A particle in a polyomino of 15 squares

· · A · · ·
· · B C · ·
· · D E F G
· · H I J K
L M N · O ·

A to O are unit squares. Bound the lowest eigenvalue λ of the continuum −∇² in the lettered region, with ψ = 0 on its walls. Which shared edges matter most to the lower bound?

Bounds are rounded outwards (lower ones down, upper ones up). Gaps, losses and percentages come from the printed bounds.

Enlarging the region lowers λ, so the enclosing 6×5 box gives λ ≥ π²(1/36 + 1/25) ≥ 0.6689. Rounding it into a disc of the same area 15 also lowers it (Faber–Krahn), so λ ≥ 2.4048²π/15 ≥ 1.211. Along a wall-to-wall chord of length ℓ, the kinetic energy is at least π²/ℓ² per unit probability. Summed over the axis-parallel chords through a point, 1/ℓ² is 1/25 + 1/16 = 41/400 in D and H; 1/25 + 1/9 = 34/225 in N; 1/16 + 1/9 = 25/144 in E, F, I and J; 1/25 + 1/4 = 29/100 in B; 1/16 + 1/4 = 5/16 in G and K; 1/9 + 1/4 = 13/36 in C; and no less in A, L, M and O. So λ ≥ 41π²/400 ≥ 1.011.

The inscribed 4×2 rectangle DEFGHIJK gives λ ≤ 5π²/16 ≤ 3.085. A better trial state mixes the normalized ground states of three rectangles, each extended by zero: u₁ on DEFGHIJK (4×2, level 3.085), u₂ on BCDEHI (2×3, level 3.565) and u₃ on FJO (1×3, level 10.97). Where they overlap, (∫uᵢuⱼ, ∫∇uᵢ·∇uⱼ) is (0.486, 0.834) for u₁u₂; (0.469, 0.805) for u₁u₃. These are rounded to the safe side, and ψ = 10u₁ + 6u₂ + u₃ has ∫ψ² ≥ 204.7 and ∫|∇ψ|² ≤ 563.99, so λ ≤ 2.756.

Hersch's method gives each shared edge its own number p, and adds p∫ψ² over that edge to the energy on one side and −p∫ψ² on the other, which changes nothing in total. Each square then separates into intervals with these Robin coefficients at their ends (∞ at walls), and λ is at least the lowest square's level. The table gives each interval's two coefficients and its ground state, with rounded constants and coordinates measured within the square, and adds up the exact levels, each rounded down.

square | x ends: ground state | y ends: ground state | level ≥
A | (∞, ∞): sin(πx) | (−2.7, ∞): sinh(2.67(1−y)) | 9.869 − 7.153 = 2.716
B | (∞, −0.2): sin(1.43x) | (−0.6, 2.7): sin(0.529(1−y) + 0.19) | 2.050 + 0.280 = 2.330
C | (0.2, ∞): sin(1.69(1−x)) | (−1.2, ∞): sinh(0.790(1−y)) | 2.851 − 0.625 = 2.226
D | (∞, −0.5): sin(1.17x) | (0.4, 0.6): cos(0.956y − 0.40) | 1.358 + 0.914 = 2.272
E | (0.5, 0.7): cos(1.04x − 0.45) | (0.2, 1.2): cos(1.04y − 0.19) | 1.082 + 1.090 = 2.172
F | (−0.7, 0.9): sinh(0.635(1−x) + 0.88) | (0.1, ∞): sin(1.63(1−y)) | −0.404 + 2.663 = 2.259
G | (−0.9, ∞): sin(0.542(1−x)) | (−0.2, ∞): sin(1.43(1−y)) | 0.294 + 2.050 = 2.344
H | (∞, −0.3): sin(1.35x) | (1.9, −0.4): sin(0.698y + 0.35) | 1.829 + 0.487 = 2.316
I | (0.3, −0.1): cos(0.399x − 0.64) | (∞, −0.2): sin(1.43y) | 0.159 + 2.050 = 2.209
J | (0.1, 1.2): cos(0.985x − 0.10) | (2.7, −0.1): sin(1.09y + 0.39) | 0.969 + 1.198 = 2.167
K | (−1.2, ∞): sinh(0.790(1−x)) | (∞, 0.2): sin(1.69y) | −0.625 + 2.851 = 2.226
L | (∞, −2.7): sinh(2.67x) | (∞, ∞): sin(πy) | −7.153 + 9.869 = 2.716
M | (2.7, −2.7): exp(2.7x) | (∞, ∞): sin(πy) | −7.290 + 9.869 = 2.579
N | (2.7, ∞): sin(2.41(1−x)) | (∞, −1.9): sinh(1.80y) | 5.819 − 3.236 = 2.583
O | (∞, ∞): sin(πx) | (∞, −2.7): sinh(2.67y) | 9.869 − 7.153 = 2.716

Hence λ ≥ 2.167, set by J. Subdividing tightens this. Each row below uses the optimal p on its grid for the lower bound, and Rayleigh–Ritz with piecewise biquadratic functions for the upper one. Graded parts grow as 1:3:5:… from both ends.

parts per side | numbers p | functions | lower | upper | gap/upper | time
1 | 18 | 37 | 2.224 | 2.447 | 9.1% | 9 ms
2 equal | 96 | 193 | 2.303 | 2.421 | 4.9% | 20 ms
4 equal | 432 | 865 | 2.356 | 2.411 | 2.3% | 50 ms
8 equal | 1824 | 3649 | 2.383 | 2.408 | 1.0% | 0.2 s
8 graded | 1824 | 3649 | 2.392 | 2.406 | 0.58% | 0.3 s
16 graded | 7488 | 14977 | 2.4012 | 2.4048 | 0.15% | 0.9 s

The certificate's 2.167 closes 80% of the gap between Faber–Krahn's 1.211 and the upper bound 2.4048.

The undivided squares give 2.224 with optimal p. Here one edge at a time is held at p = 0, a plain Neumann cut, and the others are re-optimized.

edge | size of its best p | λ ≥ | loss
J–O | 2.79 | 1.932 | 0.292
C–E | 1.22 | 1.950 | 0.274
E–F | 0.69 | 2.056 | 0.168
J–K | 1.24 | 2.086 | 0.138
D–E | 0.53 | 2.119 | 0.105
H–N | 1.99 | 2.158 | 0.066
A–B | 2.79 | 2.171 | 0.053
F–G | 0.88 | 2.181 | 0.043
B–D | 0.61 | 2.188 | 0.036
E–I | 0.22 | 2.196 | 0.028
H–I | 0.34 | 2.204 | 0.020
D–H | 0.41 | 2.204 | 0.020
M–N | 2.77 | 2.206 | 0.018
B–C | 0.24 | 2.218 | 0.006

No other edge costs more than the last row.